Four charged spinless bosons on a sphere

Four charged spinless bosons move on a continuous sphere of radius R = 0.5 bohr. In units of R and ħ²/mR², and with angular momenta l, H = Σ½lᵢ² + ΣV over six pairs, with V = 0.5/r along the chord r. E is the lowest level of symmetry Sᵉ.

Bounds are rounded outwards (lower ones down, upper ones up); a tiny safety margin can shift even round values. Gaps come from the printed numbers.

Shells l = 0, 1, 2, 3, … have energies 0, 1, 3, 6, … This symmetry first occurs in the configuration s⁴, and has 1, 1, 1, 1, 1, 2, 2, … multiplets at kinetic energies 0, 2, 4, 5, 6, 8, 9, … So r ≤ 2 gives E ≥ 0 + 6 × 0.25 = 1.5.

In Legendre polynomials 1/r = ΣPₖ and r = 4/3 − (4/5)P₁ − (4/21)P₂ − … By exchange symmetry and angular momentum J, that state and the first of some other symmetries have these numbers of pairs.
pair | J | ⟨1/r⟩ = ⟨P₀⟩ + ⟨P₁⟩ + … | ⟨r⟩ | Sᵉ | P° | Dᵉ | F°
s², symmetric | 0 | 1 | 4/3 | 6 | 3 | 1 | 0
sp, symmetric | 1 | 1 + 1/3 = 4/3 | 16/15 | 0 | 3 | 4 | 3
p², symmetric | 2 | 1 + 0 + 1/25 = 26/25 | 232/175 | 0 | 0 | 1 | 3
For Sᵉ, first order is 0 + 0.5 × (6.0000), so E ≤ 3.001. Bazley's V ≥ Π(ΠV⁻¹Π)⁻¹Π, with Π projecting on this configuration, puts 1/⟨r⟩ for ⟨1/r⟩, giving 0 + 0.5 × (4.5000) ≈ 2.250, but the untouched levels start at 2, so only that much is proved.

Projecting V + c on all products under a kinetic cut leaves the others above cut − 6c. For example 1/(V + 4.8) ≈ 0.190 − 0.0146P₁ − 0.0122P₂ − 0.0105P₃ − … Against Rayleigh–Ritz there, relative to the Coulomb shift 2.77:
cut | multiplets | c | lower | upper | gap | time
4 | 2 | 0.2 | 2.547 | 2.836 | 10% | 6 ms
8 | 5 | 0.8 | 2.650 | 2.793 | 5.2% | 20 ms
14 | 14 | 1.8 | 2.693 | 2.782 | 3.2% | 70 ms
22 | 29 | 3.2 | 2.716 | 2.777 | 2.2% | 0.31 s
32 | 59 | 4.8 | 2.728 | 2.774 | 1.7% | 2.4 s
At the last cut c = 0 would give 2.689. Altogether 2.728 ≤ E ≤ 2.774. In the trial state's main configurations, the projected (and trial) state has weight 0.946 (0.939) in s⁴, 0.048 (0.053) in s²p², 0.003 (0.004) in s²d² and 0.001 (0.002) in sp²d, and its pairs average P₁ ≈ −0.093 (−0.097), P₂ ≈ −0.019 (−0.021) and P₃ ≈ −0.005 (−0.006).

The same method encloses those other symmetries' lowest levels.
symmetry | first in | first order | lowest level | against E
P° | s³p | 1 + 0.5 × (3.0000 + 4.0000) ≈ 4.500 | [4.105, 4.188] | 1.331 to 1.460 above
Dᵉ | s²p² | 2 + 0.5 × (1.0000 + 5.3333 + 1.0400) ≈ 5.687 | [5.153, 5.235] | 2.379 to 2.507 above
F° | sp³ | 3 + 0.5 × (4.0000 + 3.1200) ≈ 6.560 | [6.037, 6.111] | 3.263 to 3.383 above